Temple and Schur bounds for V₄ as an open chain of 4

Sites 1, 3, 4 are V⁴⁺ (s = 1/2); site 2 is V³⁺ (s = 1). H = Σ J Sᵢ·Sⱼ over 3 bonds (model values, cm⁻¹):
J = 40 on 3–4
J = 25 on 1–2
J = 20 on 2–3
Bound E(S), the lowest energy of total spin S, and find the ground state's spin.

Bounds are rounded outwards (lower ones down, upper ones up), and the squared elements w and the terms of Schur's sum are rounded up. Errors and differences come from the printed numbers.

With S(…) summing spins, H is H₀ = 25 S₁·S₂ + 20 S(1,2,4)·S₃ plus V = −20 S₁·S₃ + 20 S₃·S₄. If S(1,2) and S(1,2,4) have spins a and b, H₀ has Kambe's levels ε = 12.5 a(a+1) − 10 b(b+1) + 10 S(S+1) − 41.875. Piece by piece,
  −20 S₁·S₃ ≥ −20×(1/2)×(1/2) = −5
  20 S₃·S₄ ≥ −20×(1/2)×(1/2 + 1) = −15
So V ≥ −5 − 15 = −20.

By Weyl, a sector's nth level is at least its nth ε − 20; ρ is this bound for n = 2. Its first Kambe state has ⟨H⟩ = η ≥ E, where each bond of V adds J × projection factors × the dot product of the groups it joins. V's squared elements w to other states follow from 6j symbols, and only nonzero ones are listed. Temple gives E ≥ η − Σw/(ρ − η) if η < ρ. The Schur complement gives E ≥ L if L < ρ and Σ w/(ε − 20 − L) ≤ η − L.

S = 1/2, 3 multiplets: (a, b) = (1/2, 1) at ε = −45, (1/2, 0) at −25, (3/2, 1) at −7.5.
  η = −45 − 20×(−1/6)×(−1) + 20×(1/2)×(−1) = −175/3, between −58.3334 and −58.3333, and ρ = −45.
  To (1/2, 0) at −25: w = (−20 + 3×20)²×1/48 < 33.334
  To (3/2, 1) at −7.5: w = 20²×1/18 < 22.223
  Temple: E ≥ −58.3334 − 55.557/13.3333 ≥ −62.51.
  Schur: L = −61.07 works, as 33.334/16.07 + 22.223/33.57 ≤ 2.0743 + 0.662 = 2.7363 ≤ 2.7366.

S = 3/2, 3 multiplets: (a, b) = (3/2, 2) at ε = −17.5, (1/2, 1) at −15, (3/2, 1) at 22.5.
  η = −17.5 − 20×(1/4)×(−3/2) + 20×(1/4)×(−3/2) = −17.5, and ρ = −35.
  To (1/2, 1) at −15: w = 20²×5/24 < 83.34
  To (3/2, 1) at 22.5: w = (−20 − 3×20)²×5/192 < 166.7
  Temple fails, as η ≥ ρ.
  Schur: L = −39.6 works, as 83.34/4.6 + 166.7/42.1 ≤ 18.118 + 3.96 = 22.078 ≤ 22.1. Weyl's −37.5 is better.

Diagonalization certifies −59.867 ≤ E(1/2) ≤ −59.866. Errors from that upper end, relative to η − E ≈ −58.3333 + 59.866 = 1.5327, with Schur and Ritz keeping the lowest Kambe states exactly:
  Weyl: ≥ −65 (335%)
  Temple: ≥ −62.51 (173%)
  1 state: ≥ −61.07 (79%), ≤ −58.3333 (100%)
  2 states: ≥ −60.45 (38%), ≤ −59.30 (37%)
Second-order perturbation theory, −58.3333 − 33.334/20 − 22.223/37.5 ≈ −60.59, is too low by 47% of η − E.

For other spins Weyl gives E(5/2) ≥ 12.5 from (3/2, 2). So S = 1/2 is lowest, by between −37.5 + 59.866 = 22.366 and −17.5 + 59.867 = 42.367 cm⁻¹.